Effective mass along ∇z from the ground state's density, in a hexagonal lattice with space group P622

In the infinite continuum, H = −∇² + (∇²√ρ)/√ρ has ground state √ρ, where

ρ = 1 − 0.25 C₁ + 0.2 C₂
C₁ = cos z
C₂ = [cos(3x − 2y) − cos(3x − y) − cos(2x − 3y) + cos(2x + y) + cos(x − 3y) − cos(x + 2y)] sin z

The coordinates are the phases of the reciprocal basis vectors, in which ∇² = ∂x² + ∂x∂y + ∂y² + 1.5∂z². For small k along ∇z the lowest band is φ|k|². Bound φ = m/m*, which is also a mean-field condensate's superfluid fraction at this density.

Bounds are rounded outwards (lower ones down, upper ones up). Percentages come from the printed numbers.

For periodic u, the state √ρ exp(iκ(z + u)) has energy κ²J, where J = ⟨ρ|∇(z + u)|²⟩ is a mean over the cell. The best u is exact to order κ², so φ = min J/1.5. Subdividing the cell proves 0.18 ≤ ρ ≤ 1.82, so φ ≥ 0.18. By Cauchy–Schwarz, any conserved current also gives a lower bound. A uniform one gives φ ≥ 1/⟨1/ρ⟩ ≥ 0.88, and straight streamlines (Leggett) the mean of each line's harmonic mean, φ ≥ 0.89. At fixed z, ρ averages to 1 − 0.25 cos z, so the best u(z) gives the harmonic mean of that, φ ≤ 0.969.

Any u has a residual r = ∇·ρ∇(z + u), and correcting it would lower J by exactly ⟨r (−∇·ρ∇)⁻¹ r⟩. Replacing ρ there by its extremes puts the minimum between J − R/0.18 and J − R/1.82, where R = ⟨r (−∇²)⁻¹ r⟩. These 14 waves are needed, with −∇²f = tf:

wave | t | mean square
f₁ = sin z | 1.5 | 1/2
f₂ = [cos(3x − 2y) − cos(3x − y) − cos(2x − 3y) + cos(2x + y) + cos(x − 3y) − cos(x + 2y)] cos z | 8.5 | 3/2
f₃ = sin 2z | 6 | 1/2
f₄ = cos(3x − 2y) − cos(3x − y) − cos(2x − 3y) + cos(2x + y) + cos(x − 3y) − cos(x + 2y) | 7 | 3
f₅ = [cos x + cos y + cos(x − y)] sin 2z | 7 | 3/4
f₆ = [cos(2x − y) + cos(x − 2y) + cos(x + y)] sin 2z | 9 | 3/4
f₇ = [cos(3x − 2y) − cos(3x − y) − cos(2x − 3y) + cos(2x + y) + cos(x − 3y) − cos(x + 2y)] cos 2z | 13 | 3/2
f₈ = [cos(3x − 2y) + cos(3x − y) + cos(2x − 3y) + cos(2x + y) + cos(x − 3y) + cos(x + 2y)] sin 2z | 13 | 3/2
f₉ = [cos(4x − 2y) + cos(2x − 4y) + cos(2x + 2y)] sin 2z | 18 | 3/4
f₁₀ = [cos 4x + cos 4y + cos(4x − 4y)] sin 2z | 22 | 3/4
f₁₁ = [cos(5x − 4y) + cos(5x − y) + cos(4x − 5y) + cos(4x + y) + cos(x − 5y) + cos(x + 4y)] sin 2z | 27 | 3/2
f₁₂ = [cos 5x + cos 5y + cos(5x − 5y)] sin 2z | 31 | 3/4
f₁₃ = [cos(6x − 3y) + cos(3x − 6y) + cos(3x + 3y)] sin 2z | 33 | 3/4
f₁₄ = [cos(6x − 4y) + cos(6x − 2y) + cos(4x − 6y) + cos(4x + 2y) + cos(2x − 6y) + cos(2x + 4y)] sin 2z | 34 | 3/2

∇z·∇C₁ = −1.5 f₁ and ∇z·∇C₂ = 1.5 f₂. So u = 0 has r = 0.375 f₁ + 0.3 f₂ and R = 0.375²×(1/2)/1.5 + 0.3²×(3/2)/8.5 ≈ 0.06276, giving 0.767 ≤ φ ≤ 0.978, which gains nothing from below. Next vary u in f₁ and f₂.

−∇·(C₁∇f₁) = (3/2) f₃
−∇·(C₂∇f₁) = −(3/2) f₇
−∇·(C₁∇f₂) = (7/2) f₄ + 5 f₇
−∇·(C₂∇f₂) = (9/2) f₃ − (7/4) f₅ − (9/4) f₆ + (13/4) f₈ − (9/2) f₉ − (11/2) f₁₀ + (27/4) f₁₁ − (31/4) f₁₂ − (33/4) f₁₃ + (17/4) f₁₄

With coefficients c₁ and c₂, J = 1.5 − 0.375 c₁ − 0.9 c₂ + 0.75 c₁² + 12.75 c₂². Near its minimum, u = 0.25 f₁ + 0.04 f₂ has J ≈ 1.4375 and
r = −0.04 f₂ + 0.05775 f₃ + 0.035 f₄ + 0.014 f₅ + 0.018 f₆ + 0.125 f₇ − 0.026 f₈ + 0.036 f₉ + 0.044 f₁₀ − 0.054 f₁₁ + 0.062 f₁₂ + 0.066 f₁₃ − 0.034 f₁₄.
Then R ≈ 0.00354 (its largest parts being 51% from f₇, 15% from f₄ and 8.0% from f₂), so 0.945 ≤ φ ≤ 0.958. The best u has the symmetry of ∇z·∇ρ, and all such waves up to a cutoff give:

symmetrized waves in u | J/1.5 ≤ | φ ≥ | φ ≤ | width/(1 − φ) | time
9 with t ≤ 8.5 | 0.9577 | 0.9494 | 0.9569 | 17% | 0.9 ms
20 with t ≤ 14.5 | 0.9565 | 0.9542 | 0.9563 | 4.8% | 5 ms
45 with t ≤ 26.5 | 0.9564 | 0.9548 | 0.9562 | 3.2% | 1 ms
101 with t ≤ 44.5 | 0.95600 | 0.95586 | 0.95599 | 0.30% | 11 ms
224 with t ≤ 76.5 | 0.955971 | 0.955952 | 0.955969 | 0.039% | 9 ms
447 with t ≤ 122.5 | 0.9559664 | 0.9559641 | 0.9559662 | 0.0048% | 22 ms

So 1.0460620 ≤ m*/m ≤ 1.0460644. Second order in ρ − 1 gives 1 − 0.06276/1.5, which is provably too high, by about 5.0% of 1 − φ. Along ∇x, φ lies in [0.9727, 0.9733], so that direction is lighter.

Changing the modulation gives:

ρ | second order | certified φ
1 − 0.125 C₁ + 0.1 C₂ | 0.9895 | [0.9894, 0.9895]
1 + 0.2 C₂ | 0.9894 | [0.9889, 0.9890]
1 − 0.25 C₁ | 0.9688 | [0.9682, 0.9683]